Building Bazley's bound for ¹Σ⁺, ³Σ⁺ and ³Π in He₂H³⁺ (line with spacings R and 3R/2, R = 1.25 bohr)

Two electrons move in the continuum around fixed nuclei: H, He(1) and He(2) lie on a line in that order, with spacings R and 3R/2, where R = 1.25. In atomic units Ĥ = h₁ + h₂ + 1/r₁₂, with h = −∇²/2 − 1/r_H − 2/r_He(1) − 2/r_He(2). Energies omit the nuclear repulsion, 2/1.25 + 4/1.875 + 2/3.125 ≈ 4.373. The point group is C∞v, of whose rotations about the z axis only multiples of 45° are used to sort the states. In each of the sectors ¹Σ⁺ (totally symmetric), ³Σ⁺ and ³Π (transforming like x), the levels are E₀ ≤ E₁ ≤ …, with each multiplet counted once. Which configurations carry the lower bound on E₀?

Bounds are rounded outwards (lower ones down, upper ones up). Gaps and percentages come from the printed numbers.

The states of h below −0.56 are counted by the eigenvalues above 1 of its Birman–Schwinger kernel. Expanding that in 1950 Sturmians, with a bound on the rest, shows that eigenvalue number 32 is at most 0.972, so there are only 31: 11×σ + 6×π + 3×δ + φ. Gaussian orbitals |i⟩ approximate those, and 3×π + 5×σ + δ more, marked °, allow for correlation. Bounds on their residuals prove h ≥ Σ eᵢ|i⟩⟨i| − 0.56(1 − P), where P projects on all 44. These are the main ones used below, with their radius about the centre of charge, their mean inverse distance from each kind of centre (which shows where they sit) and their e:

orbital | √⟨r²⟩ | ⟨1/r_H⟩ | ⟨1/r_He(1)⟩ | ⟨1/r_He(2)⟩ | e
1σ | 1.02 | 0.75 | 1.84 | 0.71 | −3.916
2σ | 1.51 | 0.46 | 0.79 | 1.83 | −3.306
3σ | 1.98 | 1.22 | 0.84 | 0.48 | −2.069
1π | 1.82 | 0.49 | 0.69 | 0.53 | −1.880
4σ | 2.3 | 0.43 | 0.66 | 0.55 | −1.546
2π | 2.5 | 0.46 | 0.49 | 0.53 | −1.353
5σ | 3.0 | 0.31 | 0.43 | 0.61 | −1.323
3π | 3.7 | 0.32 | 0.39 | 0.32 | −1.000
6σ | 3.9 | 0.45 | 0.41 | 0.30 | −0.976
9σ | 5.3 | 0.21 | 0.26 | 0.32 | −0.737
6π | 6.2 | 0.21 | 0.24 | 0.20 | −0.612
12σ° | 2.9 | 0.80 | 0.99 | 0.71 | −0.401
13σ° | 3.2 | 0.40 | 0.81 | 0.78 | −0.283
9π° | 3.2 | 0.47 | 0.91 | 0.48 | −0.136

Without repulsion a configuration has its bare energy, the sum of its e. A state with an electron outside P is only known to lie above −3.916 − 0.56 = −4.476, a ceiling on every bound from these orbitals. Bazley's projection restores part of the repulsion: by Cauchy–Schwarz, 1/r₁₂ is at least the operator that is (Q r₁₂ Q)⁻¹ on a set Q of configurations and 0 elsewhere, so that replacement lowers every level. A bound is set either by an eigenvalue of the matrix inside Q or by something left outside. Q starts from the lowest configuration. Each later step adds the lowest one outside if that holds the bound down, and otherwise the one that gains most at that step. The first few give a certificate: with their bare energies D on a diagonal and a rounded matrix M ≥ Q r₁₂ Q, completing squares in D + M⁻¹ − x leaves as many negative ones as there are eigenvalues below x. That is done with the exact M⁻¹ and shown rounded, without terms under 0.0005, and rounding M and x can leave it a little below the table's row for the same configurations. The conclusions use each table's last row, and not these short certificates.

¹Σ⁺ has 16·17/2 (σ⊗σ) + 9·10/2 (π⊗π) + 4·5/2 (δ⊗δ) + 1·2/2 (φ⊗φ) = 192 configurations. From above, 256 correlated Gaussians give −6.9255, which leaves 0.9065 to recover from bare (1σ)².

added to Q | its bare energy | bound set by | E₀ ≥ | recovered
(1σ)² | −3.916 − 3.916 = −7.832 | 1σ 2σ | −7.222 | 67.3%
1σ 2σ | −3.916 − 3.306 = −7.222 | Q's matrix | −7.040 | 87.4%
1σ 3σ | −3.916 − 2.069 = −5.985 | Q's matrix | −7.023 | 89.2%
(2σ)² | −3.306 − 3.306 = −6.612 | Q's matrix | −7.011 | 90.6%
1σ 4σ | −3.916 − 1.546 = −5.462 | Q's matrix | −7.004 | 91.3%
(1π)² | −1.880 − 1.880 = −3.760 | Q's matrix | −7.001 | 91.7%
1σ 12σ° | −3.916 − 0.401 = −4.317 | Q's matrix | −6.998 | 92.0%
all 192 |  | Q's matrix | −6.958 | 96.4%

For the first three, with x = −7.024:

rows of M | rows of M⁻¹, to four decimals | diagonal of D + M⁻¹ − x
1.237  −0.318  −0.277 | 0.8803  0.1708  0.1249 | 0.0723
−0.318  1.550  0.122 | 0.1708  0.6818  −0.0201 | 0.4838
−0.277  0.122  1.786 | 0.1249  −0.0201  0.5806 | 1.6196

The quadratic form is about 1.620(v₃ + 0.077v₁ − 0.012v₂)² + 0.484(v₂ + 0.356v₁)² + 0.0012v₁². Outside Q nothing is below (2σ)² at −6.612, so E₀ ≥ −7.024, against the table's −7.023.

³Σ⁺ has 16·15/2 (σ⊗σ) + 9·8/2 (π⊗π) + 4·3/2 (δ⊗δ) = 162 configurations. From above, 256 correlated Gaussians give −6.6952, which leaves 0.5268 to recover from bare 1σ 2σ.

added to Q | its bare energy | bound set by | E₀ ≥ | recovered
1σ 2σ | −3.916 − 3.306 = −7.222 | Q's matrix | −6.745 | 90.5%
2σ 3σ | −3.306 − 2.069 = −5.375 | Q's matrix | −6.732 | 93.0%
1σ 5σ | −3.916 − 1.323 = −5.239 | Q's matrix | −6.727 | 94.0%
1σ 13σ° | −3.916 − 0.283 = −4.199 | Q's matrix | −6.726 | 94.2%
1σ 9σ | −3.916 − 0.737 = −4.653 | Q's matrix | −6.724 | 94.5%
2σ 6σ | −3.306 − 0.976 = −4.282 | Q's matrix | −6.722 | 94.9%
2σ 5σ | −3.306 − 1.323 = −4.629 | Q's matrix | −6.721 | 95.1%
all 162 |  | Q's matrix | −6.708 | 97.6%

For the first three, with x = −6.732:

rows of M | rows of M⁻¹, to four decimals | diagonal of D + M⁻¹ − x
2.11  −0.44  −0.28 | 0.4947  0.0741  0.0403 | 0.0047
−0.44  2.85  0.16 | 0.0741  0.3630  −0.0119 | 1.7200
−0.28  0.16  3.14 | 0.0403  −0.0119  0.3227 | 1.8157

The quadratic form is about 1.816(v₃ + 0.022v₁ − 0.007v₂)² + 1.720(v₂ + 0.043v₁)² + 0.0006v₁². Outside Q nothing is below 1σ 3σ at −5.985, so E₀ ≥ −6.732, against the table's −6.727.

³Π has 16·9 (σ⊗π) + 9·4 (π⊗δ) + 4·1 (δ⊗φ) = 184 configurations. From above, 256 correlated Gaussians give −5.2525, which leaves 0.5435 to recover from bare 1σ 1π.

added to Q | its bare energy | bound set by | E₀ ≥ | recovered
1σ 1π | −3.916 − 1.880 = −5.796 | Q's matrix | −5.304 | 90.5%
1σ 3π | −3.916 − 1.000 = −4.916 | Q's matrix | −5.295 | 92.2%
1π 4σ | −1.880 − 1.546 = −3.426 | Q's matrix | −5.291 | 92.9%
2σ 2π | −3.306 − 1.353 = −4.659 | Q's matrix | −5.287 | 93.7%
1σ 9π° | −3.916 − 0.136 = −4.052 | Q's matrix | −5.284 | 94.2%
1σ 6π | −3.916 − 0.612 = −4.528 | Q's matrix | −5.281 | 94.8%
3σ 1π | −2.069 − 1.880 = −3.949 | Q's matrix | −5.279 | 95.1%
all 184 |  | Q's matrix | −5.261 | 98.4%

For the first three, with x = −5.294:

rows of M | rows of M⁻¹, to four decimals | diagonal of D + M⁻¹ − x
2.04  −0.47  −0.24 | 0.5099  0.0658  0.0387 | 0.0079
−0.47  3.60  0.07 | 0.0658  0.2864  −0.0014 | 0.6644
−0.24  0.07  3.04 | 0.0387  −0.0014  0.3320 | 2.2000

The quadratic form is about 2.200(v₃ + 0.018v₁ − 0.001v₂)² + 0.664(v₂ + 0.099v₁)² + 0.0007v₁². Outside Q nothing is below 1σ 2π at −5.269, so E₀ ≥ −5.294, against the table's −5.291.

Taking out of the full Q every configuration with an orbital of one symmetry lowers the bounds by:

orbitals | ¹Σ⁺ | ³Σ⁺ | ³Π
σ | 0.874 (to bare (1σ)²) | 0.514 (to bare 1σ 2σ) | 0.535 (to bare 1σ 1π)
π | 0.014 | 0.002 | 0.535 (to bare 1σ 1π)
δ | under 0.001 | under 0.001 | 0.005
φ | under 0.001 | unused | under 0.001

The full bounds took 27 s. In the vector that attains each (uncertified), the slack comes from the projected repulsion and from replacing h by e. Those two parts reach from the unrounded bound up to that vector's own true energy, and so need not add up to the gap to the Gaussians' upper bound. That gap is also given relative to the ionization energy (the ion's ground energy, from a separate trial function, less this level's upper bound: −3.913 + 6.925 = 3.012 for ¹Σ⁺, −3.913 + 6.695 = 2.782 for ³Σ⁺, −3.913 + 5.252 = 1.339 for ³Π).

sector | leading weights | true − projected repulsion | ⟨h₁ + h₂⟩ − bare | gap
¹Σ⁺ | (1σ)² 0.812, 1σ 2σ 0.145, (2σ)² 0.029 | 0.7484 − 0.7197 = 0.0287 | 0.0087 | 0.0325 (1.1%)
³Σ⁺ | 1σ 2σ 0.994, 2σ 3σ 0.0032, 1σ 5σ 0.00097 | 0.5059 − 0.5029 = 0.0030 | 0.0098 | 0.0128 (0.46%)
³Π | 1σ 1π 0.966, 1σ 3π 0.017, 1σ 2π 0.0059 | 0.5071 − 0.5021 = 0.0050 | 0.0045 | 0.0085 (0.63%)